An acceptor in a cubic valence band

The Luttinger parameters are γ₁ = 1, γ₂ = 0.05 and γ₃ = 0.35. With spin-3/2 matrices J, in effective atomic units, H = 0.5625p² − 0.05Σ_a p_a²J_a² − 0.35Σ_(a<b) p_ap_b(J_aJ_b + J_bJ_a) − 1/r. Enclose E, the lowest level with F_z = L_z + J_z ≡ 3/2 mod 4 and even parity, in the 3D continuum.

Bounds, including intermediate ones, are rounded outwards (lower ones down, upper ones up), and each ε up to which W ≥ 0 is proved is rounded down; even an exact value may get a small safety margin. Gaps and percentages come from the printed numbers.

The bands' inverse masses are 0.9 and 1.1 along [001], and 0.3 and 1.7 along [111]. The kinetic energy is ½p·Gp for a 12×12 matrix G, whose symmetric choice has eigenvalues −0.05944 (×4), 1.009 (×4), 1.95 (×2) and 2.15 (×2). The momenta commute, so −0.6iε_abc J_c + 0.4iε_abc J_c³ can be added to G_ab for free, which makes them 0.3 (×8), 2.1 (×2) and 2.7 (×2).

The kinetic energy is at least 0.1495p², and the sector's lowest Coulomb level has n = 1, so E ≥ −1/(2·0.299·1²) ≥ −1.6723. From above, the trial function e^(−λr) with nℓ, m, spin = 1s, 0, 3/2 has ⟨H⟩ = 0.5λ² − λ, and λ = 1 gives E ≤ −0.5.

To prove E ≥ ε, show that H − ε has no negative eigenvalue. For a share t of the kinetic energy, write H − ε = [t(p² + λ²)/2 − 1/r] + W. The bracket is diagonal in the Sturmians, which are Coulomb functions with the common exponent λ and ⟨1/r⟩ = 1. Its entries are tλn − 1, with n = radial nodes + ℓ + 1, so only the first few are negative. W is a sum of squares ‖Xψ‖². Projecting each Xψ on a few Sturmians can only lower it, and leaves a finite matrix (Bazley–Fox).

Take t = 0.29, λ = 2.5 and ε = −0.9063, so that W = ½p·(G − 0.29)p + 0.00005. Drop the last term, which is positive. Let c₁ to c₈ be ψ's coefficients on (nℓ, m, spin) = (1s, 0, 3/2), (2s, 0, 3/2), (3s, 0, 3/2), (3d, 2, −1/2), (3d, 1, 1/2), (3d, 0, 3/2), (3d, −1, −3/2), (3d, −2, −1/2). The bracket is nonnegative on all others, and on these it gives
  −0.275c₁² + 0.45c₂² + 1.175c₃² + 1.175c₄² + 1.175c₅² + 1.175c₆² + 1.175c₇² + 1.175c₈².
Projected on n ≤ 2, the term in p·(G − t)p adds
  0.6656(c₁ − (√3/3)c₃ + (80√3/213)c₄ − 1.138c₅ + (10√6/213)c₆ − (20√3/71)c₈)²
  + 0.2308(c₄ − 0.03051c₅ + 1.316c₆ + 0.9153c₈)²
  + 0.2121(c₅ + 1.288c₆ − 1.531c₇ − 1.713c₈)²
  + 0.06458(c₆ − 0.6349c₇ − 0.5880c₈)²
  + 0.05173(c₇ + 1.338c₈)²
  + 0.04859(c₈)².
The sum has the diagonal 0.391, 0.450, 1.40, 1.69, 2.25, 2.00, 1.75, 2.31. Eliminating c₈ down to c₁ gives the pivots 2.31, 1.57, 1.88, 2.18, 1.50, 1.28, 0.450, 0.018. With no negative pivots, E ≥ −0.9063.

Now every square is projected on n ≤ N + 1 and ℓ ≤ max ℓ + 1. The upper bound is Rayleigh–Ritz's on n ≤ N, with its own λ, and both are checked in interval arithmetic.
N | max ℓ | functions | λ | t | lower | upper | gap/binding | seconds, given λ
1 | 0 | 1 | 2.4 | 0.298 | −0.88 | −0.50 | 0.54 | 0.07
2 | 1 | 2 | 2.4 | 0.29 | −0.87 | −0.50 | 0.52 | 0.05
3 | 2 | 8 | 2.4 | 0.25 | −0.754 | −0.678 | 0.11 | 0.05
5 | 4 | 29 | 3 | 0.16 | −0.721 | −0.7009 | 0.028 | 0.09
7 | 5 | 59 | 3 | 0.15 | −0.7135 | −0.7033 | 0.014 | 0.1
10 | 6 | 156 | 3 | 0.15 | −0.7091 | −0.70613 | 0.0042 | 0.2
14 | 7 | 268 | 4 | 0.088 | −0.70744 | −0.70640 | 0.0015 | 0.2
20 | 8 | 640 | 5 | 0.056 | −0.70685 | −0.70661 | 3.4e-4 | 1
The binding energy obeys 0.70661 ≤ −E ≤ 0.70685, and relative gaps use its lower end. The earlier lower bounds fall short of the best upper one by 137% (G's least eigenvalue) and 28% (the worked projection).

Keeping only the lowest angular momenta, at N = 14 and the same λ, with t searched afresh:
max ℓ | its weight in ψ at N = 20 (uncertified) | lower | upper
0 | 0.8492 | −0.95 | −0.49
2 | 0.1435 | −0.725 | −0.689
4 | 0.0066 | −0.7090 | −0.7042

At N = 14 and λ = 4, a small t leaves more Sturmians with tλn < 1, and a large t makes W ≥ 0 fail sooner:
t | 1/(tλ) | W ≥ 0 is proved up to ε = | lower
0.009 | 27.8 | −0.0720 | none found
0.02 | 12.5 | −0.1600 | none found
0.05 | 5.00 | −0.4000 | −0.7082
0.088 | 2.84 | −0.7040 | −0.70744
0.17 | 1.47 | −1.3600 | −1.361

The best Ritz function's moments (uncertified), with the first trial's in brackets, are ⟨1/r⟩ ≈ 1.41 (1.00), ⟨r⟩ ≈ 1.12 (1.50), ⟨p²⟩ ≈ 2.71 (1.00), ⟨J_z⟩ ≈ 1.31 (1.50) and ⟨J_z²⟩ ≈ 1.96 (2.25).

Other levels, bounded the same way:
sector | level | lower | upper | level − E ≥ | ≤
F_z ≡ 1/2 mod 4, even | 1 | −0.70721 | −0.70644 | −0.00060 | 0.00041
F_z ≡ 3/2 mod 4, odd | 1 | −0.26854 | −0.26844 | 0.43807 | 0.43841
F_z ≡ 1/2 mod 4, odd | 1 | −0.26854 | −0.26844 | 0.43807 | 0.43841

Varying a factor on γ₂ and γ₃:
factor | binding at least | at most
0.3 | 0.51242 | 0.51262
0.6 | 0.55498 | 0.55522
0.9 | 0.65111 | 0.65156
1 | 0.70661 | 0.70685